The monomer–dimer gas on a three-dimensional net with coordination 3, 4, 5 and 6

The infinite net has sites A, B, C and D in each cell (r₁,r₂,r₃). The bonds are A–A(1,0,0), A–C, A–C(0,0,−1), B–C(0,−1,0), B–D, B–D(0,0,−1), C–C(1,0,0), C–D, D–D(1,0,0) and their translates, where a bare letter means cell 0. Dimers cover bonds, no two sharing a site, with activity z = 1. Bound the pressure p = lim (ln Z)/N per site.

Bounds are rounded outwards (lower ones down, upper ones up). Gaps and percentages come from the printed numbers.

By Heilmann–Lieb the matching polynomial's roots are real, with squares x ≤ 4(6 − 1) = 20. So p is the mean of g(x) = ½ ln(1 + x), whose derivatives alternate in sign. By Godsil, ⟨xᵏ⟩ counts closed walks of length 2k on the tree of self-avoiding paths.

From A, the paths of 1, 2, … steps number 4, 16, 64, 224, 788, and the closed walks of 2, 4, … steps 4, 4² + 2×3 + 2×5 = 32, 4³ + 2×4×16 + 2×3² + 2×5² + 64 = 324, then 3676 and 44436.
From B, the paths of 1, 2, … steps number 3, 13, 50, 174, 626, and the closed walks of 2, 4, … steps 3, 3² + 5 + 2×4 = 22, 3³ + 2×3×13 + 5² + 2×4² + 50 = 212, then 2316 and 27154.
From C, the paths of 1, 2, … steps number 6, 22, 76, 270, 974, and the closed walks of 2, 4, … steps 6, 6² + 2×3 + 2 + 2×5 + 4 = 58, 6³ + 2×6×22 + 2×3² + 2² + 2×5² + 4² + 76 = 644, then 7654 and 94776.
From D, the paths of 1, 2, … steps number 5, 17, 62, 228, 818, and the closed walks of 2, 4, … steps 5, 5² + 2×2 + 5 + 2×4 = 42, 5³ + 2×5×17 + 2×2² + 5² + 2×4² + 62 = 422, then 4668 and 54842.
With three rings of 4 bonds per cell, the mean first departs from that on the tree of all non-reversing paths at k = 4: 9169/2 − 8×3/4 = 9157/2.

For k = 0, 1, …, the moments mₖ = ⟨xᵏ⟩ begin 1, 9/2, 77/2, 801/2, 9157/2, 55302, 1384667/2, 8887845. The means of (20 − x)xᵏ begin 31/2, 103/2, 739/2, 6863/2, 36268, 827413/2.

A Gauss, Radau or Lobatto rule replaces the spectrum by a few weighted nodes with the same moments up to order K, fixing none, one or both ends of x's range as nodes. The others are the roots of a polynomial that is orthogonal under the weight which vanishes at those ends. The rule integrates a Hermite interpolant of g, whose remainder has one sign, so rules with a node at 0 give lower bounds and the others upper bounds.
K = 1: Lobatto gives (31/40) g(0) + (9/40) g(20), so p ≥ 0.342.
   Gauss gives g(9/2), so p ≤ 0.853.
K = 2: Radau gives (73/154) g(0) + (81/154) g(77/9), so p ≥ 0.593.
   Radau gives (961/1034) g(103/31) + (73/1034) g(20) ≈ 0.6803 + 0.1075, so p ≤ 0.788.
K = 3: Lobatto gives (615/1478) g(0) + 0.5597 g(739/103) + (32/1321) g(20) ≈ 0 + 0.5880 + 0.0369, so p ≥ 0.624.
   Gauss, from the roots of 73x² − 909x + 1280, gives 0.68731 g(1.6185) + 0.3127 g(10.83) ≈ 0.3308 + 0.3863, so p ≤ 0.718.
K = 4: Radau, from the roots of 5x² − 81x + 248, gives (19/62) g(0) + 0.4864 g((81 − √1601)/10) + 0.2071 g((81 + √1601)/10) ≈ 0 + 0.396 + 0.266, so p ≥ 0.662.
   Radau, from the roots of 3075x² − 34159x + 40192, gives 0.6351 g(1.338) + 0.3566 g(9.771) + 0.008286 g(20) ≈ 0.270 + 0.424 + 0.013, so p ≤ 0.707.
K = 5: Lobatto, from the roots of 160768x² − 2399451x + 6503335, gives 0.28165 g(0) + 0.47250 g(3.559) + 0.24306 g(11.37) + 0.0027906 g(20) ≈ 0 + 0.358 + 0.306 + 0.004, so p ≥ 0.668.
   Gauss, from the roots of 38912x³ − 775659x² + 3739127x − 2547456, gives 0.50261 g(0.8127) + 0.34945 g(6.266) + 0.14794 g(12.85) ≈ 0.1495 + 0.3465 + 0.1944, so p ≤ 0.691.

Gaps are relative to the last row's midpoint, p ≈ 0.681, and some odd K are skipped.
K | p ≥ | p ≤ | gap/p
6 | 0.676 | 0.688 | 1.8%
7 | 0.6779 | 0.6840 | 0.90%
8 | 0.6800 | 0.6833 | 0.48%
10 | 0.68103 | 0.68198 | 0.14%
12 | 0.68131 | 0.68161 | 0.044%
13 | 0.68134 | 0.68151 | 0.025%
These rules and 13 exact moments took 4 s. The Mayer series begins 9/4 − 77/8 + 267/4 − 9157/16 ≈ −512.9, with growing terms. Over a range of z, K = 8 gives:
z | p ≥ | p ≤
1/4 | 0.317133 | 0.317173
1/2 | 0.47931 | 0.47981
1 | 0.6800 | 0.6833
2 | 0.912 | 0.925
4 | 1.166 | 1.200
10 | 1.522 | 1.604

The covered share of the sites is ρ = ⟨zx/(1 + zx)⟩. Its derivatives in x alternate too, and the rules without the top node are Padé approximants. These are the first few.
ρ ≤ 9z/(2 + 9z) ≤ 0.8182
ρ ≥ 81z/(18 + 154z) ≥ 0.4709
ρ ≤ (657z + 2560z²)/(146 + 1818z + 2560z²) ≤ 0.7111
ρ ≥ (45z + 344z²)/(10 + 162z + 496z²) ≥ 0.5823
ρ ≤ (350208z + 3984707z² + 5094912z³)/(77824 + 1551318z + 7478254z² + 5094912z³) ≤ 0.6640
K = 13 gives 0.6346 ≤ ρ ≤ 0.6358. The Bethe approximation, which ignores rings, gives p ≈ 0.68108, and that lies 0.038% of p below the lower bound.